Temple's inequality for a Coulomb-plus-quadratic potential in five dimensions

(a) A particle in five dimensions has H = −∇² + V with V = r²/2 − 1/r (ħ²/2m = 1). E₀ is its lowest energy with angular momentum ℓ = 1. Enclose E₀ from the mean and variance of H in simple states, with a proved bound on the next level.
(b) As in (a), with V = r²/2 − 6/r.
(c) As in (a), with V = r²/2 − 16/r.

Bounds are rounded outwards (lower ones down, upper ones up), ρ is rounded down, and energy variances are rounded up. Gaps and percentages come from the rounded numbers as printed.

(a) Writing ψ = rYf(r), with Y a spherical harmonic, makes f a radial function in 7 dimensions, with ∇²f = f″ + 6f′/r and weight r⁶.

Let E₁ be the next level in this sector. The isotonic potential V₀ = 49r²/100 − 24/(25r²) has levels eₙ = (7/10)(4n + 33/5). Since
  r²(V − V₀ + 1/3) = r⁴/100 + r²/3 − r + 24/25 = (25/96)(r − 48/25)² + r⁴/100 + 7r²/96 ≥ 0
min–max gives E₁ ≥ 371/50 − 1/3 = 1063/150.

If E₁ ≥ ρ, then (H − E₀)(H − ρ) ≥ 0, so a state of mean energy η < ρ and variance σ² gives Temple's bounds η − σ²/(ρ − η) ≤ E₀ ≤ η. Take ρ = 7.

For f = φ = r³ e^(−3r), (H + 9)f = (r²/2 + 35/r − 24/r²)φ. Averaging over the normalized φ², ⟨rⁿ⁺¹⟩/⟨rⁿ⟩ = (n + 13)/6, so ⟨1/r⁴⟩ = 6/55, ⟨1/r³⟩ = 9/55, ⟨1/r²⟩ = 3/11, ⟨1/r⟩ = 1/2, ⟨r⟩ = 13/6, ⟨r²⟩ = 91/18 and ⟨r⁴⟩ = 910/27. Then
  (f, (H + 9)f) = ⟨r²/2 + 35/r − 24/r²⟩ = 91/36 + 35/2 − 72/11 = 5339/396
  ‖(H + 9)f‖² = ⟨r⁴/4 + 35r − 24 + 1225/r² − 1680/r³ + 576/r⁴⟩ = 455/54 + 455/6 − 24 + 3675/11 − 3024/11 + 3456/55 = 270682/1485
so η = −9 + 5339/396 = 1775/396 and σ² = 270682/1485 − (5339/396)² < 0.505. Thus E₀ ≥ 1775/396 − 0.505/(7 − 1775/396) > 4.281.

So 4.281 ≤ E₀ ≤ 4.483, a gap of 7.7% of the kinetic energy (2.61). Numerically (uncertified) E₀ ≈ 4.4359. On the same scale the lower bound misses it by 5.9%, and the upper by 1.8%. With the numerical E₁ ≈ 7.303 for ρ, this state would give about 4.3033 (uncertified).

(b) The isotonic potential V₀ = 49r²/100 − 429/(100r²) has levels eₙ = (7/10)(4n + 24/5). Since
  r²(V − V₀ + 17/8) = r⁴/100 + 17r²/8 − 6r + 429/100 = (300/143)(r − 143/100)² + r⁴/100 + 31r²/1144 ≥ 0
min–max gives E₁ ≥ 154/25 − 17/8 = 807/200.

Take ρ = 4.

For f = φ = e^(−2r), (H + 4)f = (r²/2 + 6/r)φ. Averaging over the normalized φ², ⟨rⁿ⁺¹⟩/⟨rⁿ⟩ = (n + 7)/4, so ⟨1/r²⟩ = 8/15, ⟨1/r⟩ = 2/3, ⟨r⟩ = 7/4, ⟨r²⟩ = 7/2 and ⟨r⁴⟩ = 315/16. Then
  (f, (H + 4)f) = ⟨r²/2 + 6/r⟩ = 7/4 + 4 = 23/4
  ‖(H + 4)f‖² = ⟨r⁴/4 + 6r + 36/r²⟩ = 315/64 + 21/2 + 96/5 = 11079/320
so η = −4 + 23/4 = 7/4 and σ² = 11079/320 − (23/4)² = 499/320. Thus E₀ ≥ 7/4 − (499/320)/(4 − 7/4) = 761/720 > 1.05.

So 1.05 ≤ E₀ ≤ 1.75, a gap of 19% of the kinetic energy (3.60). Numerically (uncertified) E₀ ≈ 1.588. On the same scale the lower bound misses it by 15%, and the upper by 4.5%. With the numerical E₁ ≈ 4.758 for ρ, this state would give about 1.232 (uncertified).

(c) The Coulomb potential V₀ = −18/r has levels eₙ = −81/(n + 3)². Since
  r(V − V₀ − 7/3) = r³/2 − 7r/3 + 2 = (r − 5/4)²(r/2 + 5/4) + r/96 + 3/64 ≥ 0
min–max gives E₁ ≥ −81/16 + 7/3 = −131/48.

Take ρ = −11/4.

For f = (1 + 7r/6)φ with φ = e^(−7r/2), (H + 6)f = (7r³/12 + r²/2 − 175r/24 + 31/4 − 2/r)φ. Averaging over the normalized φ², ⟨rⁿ⁺¹⟩/⟨rⁿ⟩ = (n + 7)/7, so ⟨1/r²⟩ = 49/30, ⟨1/r⟩ = 7/6, ⟨r⟩ = 1, ⟨r²⟩ = 8/7, ⟨r³⟩ = 72/49, ⟨r⁴⟩ = 720/343, ⟨r⁵⟩ = 7920/2401 and ⟨r⁶⟩ = 95040/16807. Then
  ‖f‖² = ⟨49r²/36 + 7r/3 + 1⟩ = 14/9 + 7/3 + 1 = 44/9
  (f, (H + 6)f) = ⟨49r⁴/72 + 7r³/6 − 1153r²/144 + 7r/4 + 65/12 − 2/r⟩ = 10/7 + 12/7 − 1153/126 + 7/4 + 65/12 − 7/3 = −74/63
  ‖(H + 6)f‖² = ⟨49r⁶/144 + 7r⁵/12 − 1189r⁴/144 + 7r³/4 + 33745r²/576 − 5521r/48 + 4283/48 − 31/r + 4/r²⟩ = 660/343 + 660/343 − 5945/343 + 18/7 + 33745/504 − 5521/48 + 4283/48 − 217/6 + 98/15 = 38083/61740
so η = −6 + (−74/63)/(44/9) = −961/154 and σ² = (38083/61740)/(44/9) − (37/154)² < 0.0685. Thus E₀ ≥ −961/154 − 0.0685/(−11/4 + 961/154) > −6.2599.

So −6.2599 ≤ E₀ ≤ −6.2402, a gap of 0.23% of the kinetic energy (8.59). Numerically (uncertified) E₀ ≈ −6.24654. On the same scale the lower bound misses it by 0.16%, and the upper by 0.074%. With the numerical E₁ ≈ −1.349 for ρ, this state would give about −6.25426 (uncertified).